Onsager's bound for 75 ions in a round harmonic trap

75 classical point ions move in three dimensions: 15 of kind A (charge q = 1, stiffness s = 1), 6 of kind B (charge q = 1, stiffness s = 2), 50 of kind C (charge q = 3, stiffness s = 3) and 4 of kind D (charge q = 1, stiffness s = 4). A pair at distance r has the energy qq′/r, and the trap gives each particle qsρ²/2, where ρ is its distance from the centre. Enclose the lowest energy E₀.

Bounds are rounded outwards (lower ones down, upper ones up). Percentage gaps come from the printed bounds.

Onsager's idea is to smear each charge over a ball of radius a. By Newton's theorem that can only lower the repulsions, and it adds the self-energy 3q²/(5a). The result is a charged fluid, whose energy is convex in its density, so it can't lie below the fluid's equilibrium.

The fluid. A layer that encloses the charge y balances at ρ³ = y/s, and adds (3/2)(sy²)^(1/3) per unit charge, whose integral is 0.9(sy⁵)^(1/3). Stiffer kinds lie inside, with empty gaps between them.
kind | y | ρ | energy
D | 0 to 4 | 0 to 1 | 14.400
C | 4 to 154 | 1.101 to 3.716 | 5730.075
B | 154 to 160 | 4.254 to 4.309 | 329.999
A | 160 to 175 | 5.429 to 5.593 | 683.639
The total is 6758.113.

Smearing also raises a particle's trap energy by (3/10)qsa². The two costs are least at a³ = q/s, when the ball has the fluid's density, and then total 0.9q²/a. The table uses the unrounded a.
kind | a | cost each | cost in all
A | 1 | 0.9 | 13.500
B | 0.7937 | 1.13393 | 6.804
C | 1 | 8.1 | 405.000
D | 0.63 | 1.42866 | 5.715
Subtracting 431.019 gives E₀ ≥ 6327.0.

The best of 300 numerical descents gives 6327.0 ≤ E₀ ≤ 6346.3. Its particles lie at these ρ:
kind | fluid | crystal | 2a | median distance to the nearest particle of any kind
A | 5.43–5.59 | 15 at 5.47–5.48 | 2.00 | 2.68
B | 4.25–4.31 | 6 at 4.19–4.21 | 1.59 | 1.80
C | 1.10–3.72 | 10 at 1.62–1.81, 2 at 2.63–2.71, 38 at 2.97–3.13 | 2.00 | 1.62
D | 0.00–1.00 | 2 at 0.48–0.49, 2 at 0.96–1.01 | 1.26 | 1.04

Overlapping balls account for 5.4% of the gap (uncertified, from unrounded values): 3 BC pairs within 1.79, the closest at 1.66 (under 0.1%); 162 CC pairs within 2.00, the closest at 1.54 (5.1%); 20 CD pairs within 1.63, the closest at 1.32 (0.2%) and 6 DD pairs within 1.26, the closest at 0.92 (0.1%). The rest is the smeared crystal's energy above the fluid's. Relative to the correlation energy, 411.8, by which the crystal undercuts the 6758.113 of the fluid, the gap is 4.7%. Other shapes, each at its best size, do no better:
smearing | lower bound | gap
hollow spheres | 6305.5 | 9.9%
Gaussian clouds | 6312.4 | 8.2%
balls of one radius, 0.988 | 6325.2 | 5.1%

By the virial theorem the trap holds a third of E₀, so in any ground state its energy is between 2109.0 and 2115.5.